Sturmian bounds for H₈⁷⁺ as a piece of the triangular lattice

Nuclei 1–8, each of charge 1, are fixed in the xy plane at (0,3), (1,0), (1,2), (2,1), (2,3), (3,0), (3,2) and (4,3), with x in units of 0.4 and y in units of 0.4√3. An electron in ℝ³, at distances r₁, …, r₈ from them, has H = −½Δ − 1/r₁ − … − 1/r₈ in atomic units. We enclose its ground energy E.

Bounds are rounded outwards (lower ones down, upper ones up), and the ratios Mv/v up for E's lower bound and down for its upper one. Gaps and percentages of −E come from the printed bounds.

The point group C₂v makes the sites within {1,8}, {2,6} and {3,7} equivalent. The table gives the distances Rᵢⱼ, the potential of the other charges Zⱼ, and ⟨H⟩ (rounded up) in each nucleus's own 1s orbital. Distances, overlaps and matrices are shown rounded, but used unrounded.
site | to 1 | to 2 | to 3 | to 4 | to 5 | to 6 | to 7 | to 8 | Σ Zⱼ/Rᵢⱼ | 1s energy
1 | 0 | 2.12 | 0.8 | 1.6 | 0.8 | 2.4 | 1.39 | 1.6 | 5.36 | −4.67
2 | 2.12 | 0 | 1.39 | 0.8 | 2.12 | 0.8 | 1.6 | 2.4 | 5.21 | −4.57
3 | 0.8 | 1.39 | 0 | 0.8 | 0.8 | 1.6 | 0.8 | 1.39 | 7.07 | −5.46
4 | 1.6 | 0.8 | 0.8 | 0 | 1.39 | 0.8 | 0.8 | 1.6 | 6.97 | −5.41
5 | 0.8 | 2.12 | 0.8 | 1.39 | 0 | 2.12 | 0.8 | 0.8 | 6.67 | −5.19
Site 3 gives E ≤ −5.46, and merging all 8 units of charge gives E ≥ −32.

In the inner product of −½Δ + k²/2, k/rᵢ = Σₙ Pᵢₙ/n, where Pᵢₙ projects on the n² Sturmians of shell n about site i (hydrogen orbitals, all with exponent k). So H ≥ −k²/2 exactly when K = Σ ZᵢPᵢₙ/n is at most k (Birman–Schwinger). Past shell N, replacing 1/n by 1/(N+1) raises K and gives a lower bound on E, while replacing it by 0 gives an upper bound. As Σₙ Pᵢₙ = 1, either leaves a finite matrix.

For N = 1, K ≤ 4 + ½Σ ZᵢPᵢ₁, and that sum's nonzero eigenvalues are those of Mᵢⱼ = S(Rᵢⱼ)Zⱼ, with the overlap S(R) = (1+kR)e^(−kR). For a positive v, the top one lies between the least and greatest (Mv)ᵢ/vᵢ (Collatz–Wielandt). At k = 4.8, S(0.8) = 0.104, S(1.39) = 0.0099, S(1.6) = 0.0040 and the rest are under 0.0005. Here are M, with its columns summed over equivalent sites, and a v:
M | 1,8 | 2,6 | 3,7 | 4 | 5 | v | Mv/v
1 | 1.004 | 0.001 | 0.114 | 0.004 | 0.104 | 1 | 1.227
2 | 0.001 | 1.104 | 0.014 | 0.104 | <0.001 | 1 | 1.223
3 | 0.114 | 0.014 | 1.104 | 0.104 | 0.104 | 1 | 1.440
4 | 0.008 | 0.208 | 0.208 | 1 | 0.010 | 1 | 1.435
5 | 0.208 | 0.001 | 0.208 | 0.010 | 1 | 1 | 1.427
So K ≤ 4 + 1.440/2 ≤ 4.8, and E ≥ −11.52.
For the upper bound, K ≥ Σ ZᵢPᵢ₁. At k = 2.55, S(0.8) = 0.395, S(1.39) = 0.132, S(1.6) = 0.086, S(2.12) = 0.029 and S(2.4) = 0.016. Here are M, with its columns summed over equivalent sites, and a v:
M | 1,8 | 2,6 | 3,7 | 4 | 5 | v | Mv/v
1 | 1.086 | 0.045 | 0.528 | 0.086 | 0.395 | 7 | 2.640
2 | 0.045 | 1.395 | 0.218 | 0.395 | 0.029 | 6 | 2.554
3 | 0.528 | 0.218 | 1.395 | 0.395 | 0.395 | 11 | 2.568
4 | 0.172 | 0.791 | 0.791 | 1 | 0.132 | 10 | 2.596
5 | 0.791 | 0.058 | 0.791 | 0.132 | 1 | 10 | 2.590
So K reaches 2.554 ≥ 2.55, and E ≤ −3.25125.

More shells, with k tuned, give these bounds in interval arithmetic. Only functions invariant under C₂v are needed, as the ground state is positive.
N | functions | tail 8/(N+1) | lower | upper | gap/(−E) | time
1 | 5 | 4 | −11.1 | −3.2 | 109% | 20 ms
2 | 18 | 8/3 | −8.00 | −5.18 | 39% | 20 ms
3 | 44 | 2 | −7.45 | −6.40 | 14% | 20 ms
4 | 86 | 8/5 | −7.33 | −6.98 | 4.8% | 30 ms
6 | 236 | 8/7 | −7.283 | −7.236 | 0.65% | 60 ms
8 | 500 | 8/9 | −7.277 | −7.261 | 0.22% | 0.2 s
12 | 1498 | 8/13 | −7.2730 | −7.2683 | 0.065% | 1.8 s
13 | 1869 | 4/7 | −7.2726 | −7.2688 | 0.052% | 3.2 s
From N = 8 to 13 the gap falls like N^−3.0. The upper bound passes site 3's −5.46 by N = 3. An uncertified Ritz calculation in 380 Gaussians gives −7.2710.

A cut only misprices the weight beyond it. Here, uncertified, are the N = 13 trial state's weights ⟨Pᵢₙ⟩ in percent, the Gaussians' ⟨1/rᵢ⟩ = −∂E/∂Zᵢ, and the same derivative of the N = 2 lower bound.
site | n=1 | 2 | 3 | 4 | 5 | 6 | n>6 | ⟨1/rᵢ⟩ | at N=2
1 | 7.4 | 25.4 | 36.8 | 21.5 | 5.6 | 1.6 | 1.7 | 0.949 | 1.26
2 | 3.3 | 13.2 | 27.0 | 29.4 | 17.4 | 5.6 | 4.1 | 0.751 | 1.08
3 | 37.1 | 43.4 | 16.5 | 1.7 | 0.7 | 0.2 | 0.4 | 1.57 | 1.81
4 | 26.4 | 36.4 | 26.9 | 7.7 | 1.4 | 0.5 | 0.7 | 1.35 | 1.52
5 | 23.9 | 39.2 | 25.6 | 7.6 | 2.1 | 0.7 | 0.9 | 1.32 | 1.70
So ⟨−½Δ⟩ ≈ −7.271 + 2×0.949 + 2×0.751 + 2×1.57 + 1.35 + 1.32 ≈ 1.9. Cutting only some sites from 8 shells to 2 drops the lower bound from −7.277 to −7.676 for {2,6} (5.5% of −E), −7.463 for {1,8} (2.6%), −7.311 for {5} (0.47%), −7.306 for {4} (0.40%) and −7.298 for {3,7} (0.29%).

Taking one nucleus away, with the others fixed, releases its repulsion less the rise in E:
removed | N | new E | repulsion lost | net energy released
1 | 8 | [−6.412, −6.398] | [5.3608, 5.3609] | [4.486, 4.505]
2 | 8 | [−6.582, −6.569] | [5.2082, 5.2083] | [4.504, 4.522]
3 | 8 | [−5.892, −5.876] | [7.0683, 7.0684] | [5.671, 5.692]
4 | 11 | [−6.1137, −6.1078] | [6.9716, 6.9717] | [5.8068, 5.8166]
5 | 11 | [−6.1526, −6.1474] | [6.6665, 6.6666] | [5.5413, 5.5504]
Losing nucleus 4 provably releases most among these.